Counting the levels of OB¹²⁺ under −4.5 at R = 4

An electron in ℝ³ has H = −½Δ − 8/r_A − 5/r_B in atomic units, with A and B fixed 4 apart. How many states, not counting spin, lie below E = −4.5?

Intervals for energies are rounded outwards (lower ends down, upper ends up). The percentage comes from the printed numbers.

The united atom, of charge 13, has n < 13/3 there, or 1 + 4 + 9 + 16 = 30 states. Separate atoms, each shifted by the other charge over R, have 1 + 4 + 9 = 14 on A under −13/4 and 1 + 4 = 5 on B under −5/2. The classical phase space holds 14.5. None of this is a proof.

With ξ = (r_A+r_B)/4, η = (r_B−r_A)/4 and axial angular momentum ±m, 2r_Ar_B(H + 4.5) splits into
X = −∂(ξ²−1)∂ + m²/(ξ²−1) + 36(ξ²−1) − 52ξ and Y = −∂(1−η²)∂ + m²/(1−η²) + 36(1−η²) − 12η.
Its positive prefactor keeps the number of negative directions, so each pair of eigenvalues with αᵢ + βⱼ < 0 is one level under −4.5, whose united-atom name has l = j+m and n = i+l+1. On Laguerre and Legendre series X and Y are diagonal plus squares. Dropping all squares gives αᵢ ≥ 12(2i+m+1) − m²/4 − 598/9 and βⱼ ≥ l(l+1) − 12. Keeping the squares among the first N and L coefficients raises these floors, and setting the other coefficients to zero gives ceilings. That brackets the number of levels at each m:
N | L | m=0 | m=1 | m=2 | m≥3 | states | time
0 | 0 | 0–19 | 0–13 | 0–7 | 0–4 | 0–67 | 1 ms
2 | 3 | 4–15 | 2–9 | 0–3 | 0–1 | 8–41 | 4 ms
3 | 5 | 6–12 | 4–5 | 1 | 0 | 16–24 | 5 ms
4 | 7 | 9 | 4 | 1 | 0 | 19 | 7 ms

Here are the eigenvalues, each certified to a unit in its last place, and the last β with which each α has a negative sum. All of them grow with m, so the first empty m ends the list.
m = 0: α = −43.906, −24.347, −0.330, 27.192, …; β = 0.000, 21.715, 21.815, 35.842, 39.906, 49.872, …. −43.906 pairs up to 39.906 (1sσ to 5gσ); −24.347 pairs up to 21.815 (2sσ to 4dσ); −0.330 pairs up to 0.000 (3sσ).
m = 1: α = −35.4, −13.3, 12.5, …; β = 12.0, 30.7, 31.6, 42.1, …. −35.4 pairs up to 31.6 (2pπ to 4fπ); −13.3 pairs up to 12.0 (3pπ).
m = 2: α = −26.6, −2.3, …; β = 24.0, 38.8, …. −26.6 pairs up to 24.0 (3dδ).
m = 3: α = −17.5, …; β = 36.0, …. No sum is negative.
That makes exactly 9 + 2×(4 + 1) = 19 states.

Compared with the united atom, 5gσ has sunk below −4.5 while 4sσ, 4pσ, 4pπ, 4dπ, 4dδ, 4fδ and 4fφ have risen above −4.5. The last level in is 3sσ, in [−4.533, −4.532], and the first out is 5gπ, in [−3.822, −3.821]. Phase space was 24% too low.

At R = 8, X's last terms become 144(ξ²−1) − 104ξ, and Y's 144(1−η²) − 24η.
m = 0: α = −83.590, −40.202, 7.480, …; β = 0.000, 45.904, 45.904, 87.116, …. −83.590 pairs up to 45.904 (1sσ to 3dσ); −40.202 pairs up to 0.000 (2sσ).
m = 1: α = −63.0, −17.4, …; β = 24.0, 67.7, …. −63.0 pairs up to 24.0 (2pπ).
m = 2: α = −42.3, …; β = 48.0, …. No sum is negative.
That makes exactly 4 + 2×(1) = 6 states. From R = 4, the list loses 3dδ, 3dπ, 3pπ, 3pσ, 3sσ, 4fπ, 4fσ, 4dσ and 5gσ.